Energy bounds for the spin-½ Heisenberg chain with copper-mean bonds

An infinite chain has spins Sₙ of length ½ (ħ = 1). A bond of type A adds Sₙ·Sₙ₊₁ to H, and one of type B adds 0.75 Sₙ·Sₙ₊₁. The letters are those of the infinite word that A → ABB, B → A generates. Bound the ground-state energy per site, e.

Bounds are rounded outwards (lower ones down, upper ones up). Gaps come from the printed bounds.

The word begins ABBAAABBABBABBAAABBAAABB. The letter counts transform by [[1, 1], [2, 0]], with leading eigenvalue 2, so A and B have frequencies 1/2 and 1/2. Counting longer words in the substituted ones gives theirs likewise. Share each term equally among the windows of three spins that hold it. H is the sum of the windows' operators, so e is at least the mean of their lowest levels.

bonds | frequency | operator | lowest level
AA | 1/4 | 0.5 S₁·S₂ + 0.5 S₂·S₃ | −0.5
AB | 1/4 | 0.5 S₁·S₂ + 0.375 S₂·S₃ | −(7 + 2√13)/32 ≈ −0.4441
BA | 1/4 | 0.375 S₁·S₂ + 0.5 S₂·S₃ | −(7 + 2√13)/32 ≈ −0.4441
BB | 1/4 | 0.375 S₁·S₂ + 0.375 S₂·S₃ | −0.375

So e ≥ −0.4408.

On five spins equal shares give −0.4244. Shares may depend on the word, if they still add up along the chain. These optimized and rounded ones do better:

bonds | frequency | operator | lowest level
AAAB | 1/8 | 0.2 S₁·S₂ + 0.4 S₂·S₃ + 0.45 S₃·S₄ + 0.2 S₄·S₅ | −0.5852
AABB | 1/8 | 0.1 S₁·S₂ + 0.2 S₂·S₃ + 0.2 S₃·S₄ + 0.1 S₄·S₅ | −(2 + √13)/20 ≈ −0.2803
ABBA | 1/4 | 0.15 S₁·S₂ + 0.25 S₂·S₃ + 0.25 S₃·S₄ + 0.15 S₄·S₅ | −0.3743
BAAA | 1/8 | 0.2 S₁·S₂ + 0.45 S₂·S₃ + 0.4 S₃·S₄ + 0.2 S₄·S₅ | −0.5852
BABB | 1/8 | 0.15 S₁·S₂ + 0.35 S₂·S₃ + 0.25 S₃·S₄ + 0.1 S₄·S₅ | −0.3998
BBAA | 1/8 | 0.1 S₁·S₂ + 0.2 S₂·S₃ + 0.2 S₃·S₄ + 0.1 S₄·S₅ | −(2 + √13)/20 ≈ −0.2803
BBAB | 1/8 | 0.1 S₁·S₂ + 0.25 S₂·S₃ + 0.35 S₃·S₄ + 0.15 S₄·S₅ | −0.3998

So e ≥ −0.4099.

From above, cut the chain into blocks in symmetrized ground states, so that cut bonds average to zero. For example, open blocks have ground energies −0.750 for A, −0.563 for B, −1.616 for AAA, −1.448 for AAB, −1.385 for ABB and −1.286 for BAB. Optimized cuts give e ≤ −0.328 for blocks of up to 2 spins, −0.357 for 4, −0.369 for 6, −0.373 for 8, −0.375 for 10, −0.378 for 12 and −0.380 for 14. With up to six, the main blocks are BAAAB (38% of the spins), AAA (25%) and ABBAB (19%). After 10 substitutions A and B become blocks of 1365 and 683 spins that tile the chain with the frequencies of A and B. On them, matrix-product states of bond dimension 16 have energies of at most −531.53 and −265.84, so the mean energy over the mean length gives e ≤ −0.389.

In the optimized lower bounds below, each window may pass to the next any operator on their common spins, which can beat the shares printed above. A gap is the distance to −0.389, as a fraction of |e| ≈ 0.389.

spins | words | equal shares | gap | optimized | gap | time
3 | 4 | −0.4408 | 13% | −0.4408 | 13% | 0.09 s
4 | 6 | −0.473 | 22% | −0.438 | 13% | 0.2 s
5 | 7 | −0.4244 | 9.1% | −0.4095 | 5.3% | 0.3 s
6 | 8 | −0.438 | 13% | −0.4094 | 5.2% | 0.5 s
7 | 10 | −0.416 | 6.9% | −0.401 | 3.1% | 1 s
8 | 12 | −0.424 | 9.0% | −0.401 | 3.1% | 5 s

Hence −0.401 ≤ e ≤ −0.389. The lower bound comes from the optimized windows of seven spins in this table, by a separate certificate that is not printed.